A particle on a graph of six sites and six bonds with four leads

A particle hops with amplitude −1 along the bonds 1–2, 2–3, 3–4, 3–5, 3–6, 5–6, and along semi-infinite chains: one at site 2, one at site 5 and two at site 6. The graph's sites have energies ε, and the chains' sites 0. Is the bottom of the spectrum, E₀, a bound state below the band edge −2?
  (a) ε = (2, 1, 1, 2, 0, 1)
  (b) ε = (0, 1, 1, 1, 0, 1)
  (c) ε = (0, 0, 0, 0, 0, 0)
  (d) ε = (0, −1, 0, −1, 1, 0)

Bounds are rounded outwards (lower ones down, upper ones up). Percentages come from the rounded numbers as printed.

(a) No hopping is positive, so for any positive ψ, H minus the ratios Hψ/ψ is a sum of squares. The least ratio is therefore a lower bound, even if ψ is not normalizable. Let ψ change by a factor x with each step out along a chain, where the ratio is then −x − 1/x. With x = 5/8 and ψ = (2, 6, 12, 3, 16, 14), Hψ on the graph is
  4 − 6 = −2, 6 − 2 − 12 − 15/4 = −47/4, 12 − 6 − 3 − 16 − 14 = −27, 6 − 12 = −6, −12 − 14 − 10 = −36, 14 − 12 − 16 − 35/2 = −63/2
The least ratio is −9/4 there and −89/40 outside, so E₀ ≥ −9/4 = −2.25.

For an upper bound, take x = 5/8 and ψ = (1, 3, 7, 2, 9, 8). A chain at site i has the amplitudes ψᵢx, ψᵢx², …, which add ψᵢ²x²/(1 − x²) to the squared norm and −2ψᵢ²x/(1 − x²) to the energy. Over the chains Σψᵢ² = 218, so ⟨H⟩ = [−2(3 + 21 + 14 + 63 + 56 + 72) + 2 + 9 + 49 + 8 + 64 − 218·(80/39)]/[208 + 218·(25/39)] ≤ −2.2234. As that is below −2, the particle binds.

Hence −2.25 ≤ E₀ ≤ −2.2234, a gap of 12% of the trial state's binding energy (2.2234 − 2 = 0.2234). Numerically (uncertified) E₀ ≈ −2.2270, so the lower bound has 86% of the slack.

(b) With x = 5/8 and ψ = (4, 9, 19, 6, 25, 22), Hψ is
  −9, 9 − 4 − 19 − 45/8 = −157/8, 19 − 9 − 6 − 25 − 22 = −43, 6 − 19 = −13, −19 − 22 − 125/8 = −453/8, 22 − 19 − 25 − 55/2 = −99/2
The least ratio is −453/200 there and −89/40 outside, so E₀ ≥ −2.265.

For an upper bound, take x = 3/5 and ψ = (1, 3, 6, 2, 8, 7). Over the chains Σψᵢ² = 171, so ⟨H⟩ = [−2(3 + 18 + 12 + 48 + 42 + 56) + 9 + 36 + 4 + 49 − 171·(15/8)]/[163 + 171·(9/16)] = −9290/4147 ≤ −2.2401. As that is below −2, the particle binds.

Hence −2.265 ≤ E₀ ≤ −2.2401, a gap of 10% of the trial state's binding energy (2.2401 − 2 = 0.2401). Numerically E₀ ≈ −2.2423, so the lower bound has 91% of the slack.

(c) With x = 3/7 and ψ = (4, 11, 21, 8, 18, 21), Hψ is
  −11, −4 − 21 − 33/7 = −208/7, −11 − 8 − 18 − 21 = −58, −21, −21 − 21 − 54/7 = −348/7, −21 − 18 − 18 = −57
The least ratio is −58/21 there and −58/21 outside, so E₀ ≥ −58/21 ≥ −2.7620.

For an upper bound, take x = 3/7 and ψ = (1, 3, 6, 2, 5, 6). Over the chains Σψᵢ² = 106, so ⟨H⟩ = [−2(3 + 18 + 12 + 30 + 36 + 30) − 106·(21/20)]/[111 + 106·(9/40)] = −2462/899 ≤ −2.7385. As that is below −2, the particle binds.

Hence −2.7620 ≤ E₀ ≤ −2.7385, a gap of 3.2% of the trial state's binding energy (2.7385 − 2 = 0.7385). Numerically E₀ ≈ −2.7404, so the lower bound has 92% of the slack.

(d) With x = 5/12 and ψ = (6, 17, 18, 10, 10, 14), Hψ is
  −17, −17 − 6 − 18 − 85/12 = −577/12, −17 − 10 − 10 − 14 = −51, −10 − 18 = −28, 10 − 18 − 14 − 25/6 = −157/6, −18 − 10 − 35/3 = −119/3
The least ratio is −17/6 there and −169/60 outside, so E₀ ≥ −17/6 ≥ −2.8334.

For an upper bound, take x = 2/5 and ψ = (3, 8, 8, 4, 4, 6). Over the chains Σψᵢ² = 152, so ⟨H⟩ = [−2(24 + 64 + 32 + 32 + 48 + 24) − 64 − 16 + 16 − 152·(20/21)]/[205 + 152·(4/21)] ≤ −2.8072. As that is below −2, the particle binds.

Hence −2.8334 ≤ E₀ ≤ −2.8072, a gap of 3.2% of the trial state's binding energy (2.8072 − 2 = 0.8072). Numerically E₀ ≈ −2.8103, so the lower bound has 88% of the slack.